A Delsarte–Yudin test of a Reed–Solomon code of length 2 and dimension 2 over GF(5) with all antipodes as a ground state of exp(−r²) on S⁷

N = 50 classical particles lie on the unit sphere in ℝ⁸, and r is the chord between two. The energy E sums exp(−r²) over all 1225 pairs, and E₀ is its minimum. The candidate is the values of all polynomials of degree below 2 over GF(5) at 2 fixed points, with each symbol replaced by a vertex of a regular simplex in ℝ⁴ centred at 0 and the whole vector normalized, together with their negatives.

Bounds are rounded outwards (lower ones down, upper ones up). Unlike other decimals, differences from a bound (also as percentages) use its printed value.

Words that differ in w places have the inner product 1 − (5/8)w. Any 2 symbols determine a word, so inclusion–exclusion counts its partners as 8 at w = 1, 16 at w = 2. The negatives repeat each count with the opposite sign.

With t = x·y = 1 − r²/2, a pair has f(t) = exp(2t − 2). The zonal polynomials of S⁷ are P₁ = t, P₂ = (8t² − 1)/7, P₃ = (10t³ − 3t)/7, P₄ = (40t⁴ − 20t² + 1)/21, P₅ = (56t⁵ − 40t³ + 5t)/21, … Decimals are calculated from unrounded values, and then rounded.
t | partners n | f | P₂ | P₃ | P₄ | P₅
−1 | 1 | 0.0183156 | 1 | −1 | 1 | −1
−3/8 | 8 | 0.0639279 | 1/56 | 153/1792 | −523/10752 | −247/28672
−1/4 | 16 | 0.082085 | −1/14 | 19/224 | −1/224 | −29/896
1/4 | 16 | 0.22313 | −1/14 | −19/224 | −1/224 | 29/896
3/8 | 8 | 0.286505 | 1/56 | −153/1792 | −523/10752 | 247/28672
So E/N = ½ Σ n f = 3.85261. The candidate's structure factors S_k = 1 + Σ n P_k are S₁ = 0, S₂ = 0, S₃ = 0, S₄ = 725/672, S₅ = 0, so it's a 3-design. Any configuration's S_k are sums of squares, and for h = Σ c_k P_k,
2E/N = 50c₀ − h(1) + Σ n (f − h) + Σ_(k≥1) c_k S_k.
A bound needs h ≤ f and c₁, c₂, … ≥ 0.

In an ideal 4-design, the 49 partners would have Σt = −1, Σt² = 21/4, Σt³ = −1, Σt⁴ = 7/8. Radau quadrature puts them at −1 and the roots of 170t² + 22t − 17, that is at −1, −0.3875, 0.2581, with weights 0.29, 20.58, 28.13. Let h touch f nearby. The divided differences of f at −1, −2/5, −2/5, 1/4, 1/4 are
order 0: 0.0183156, 0.0608101, 0.0608101, 0.22313, 0.22313
order 1: 0.070824, 0.12162, 0.249723, 0.44626
order 2: 0.0846601, 0.197082, 0.302365
order 3: 0.0899372, 0.161974
order 4: 0.0576294
Newton's products expand as
t + 1 = 1 + P₁
(t + 1)(t + 2/5) = 21/40 + (7/5) P₁ + (7/8) P₂
(t + 1)(t + 2/5)² = 77/200 + (63/50) P₁ + (63/40) P₂ + (7/10) P₃
(t + 1)(t + 2/5)²(t − 1/4) = 49/800 + (77/200) P₁ + (707/800) P₂ + (217/200) P₃ + (21/40) P₄
So h = 0.171742 + 0.324856 P₁ + 0.266659 P₂ + 0.125484 P₃ + 0.0302554 P₄. The slack f − h = (t + 1)(t + 2/5)²(t − 1/4)² f⁽⁵⁾(ξ)/120 is nonnegative, like every derivative of f. Hence E₀/N ≥ (50c₀ − h(1))/2 ≈ (50 × 0.171742 − 0.918996)/2, and
3.8340 ≤ E₀/N ≤ 3.8527.

These bounds differ by 0.0187, which is 4.9% of the 0.380 saved over random positions. Of the slack, 0.1% comes from t = −3/8, 4.1% from t = −1/4, 7.9% from t = 3/8 and 87.9% from S₄. The candidate is not a ground state: numerical descent reaches a verified E/N ≤ 3.8381, which is below the candidate's E/N by 0.0145, or 78% of the gap. So 3.8340 ≤ E₀/N ≤ 3.8381.

Lower degrees give 3.18 (degree 1, contacts at −0.02), 3.60 (degree 2, contacts at −1, 0.089) and 3.829 (degree 3, contacts at −0.418, 0.248).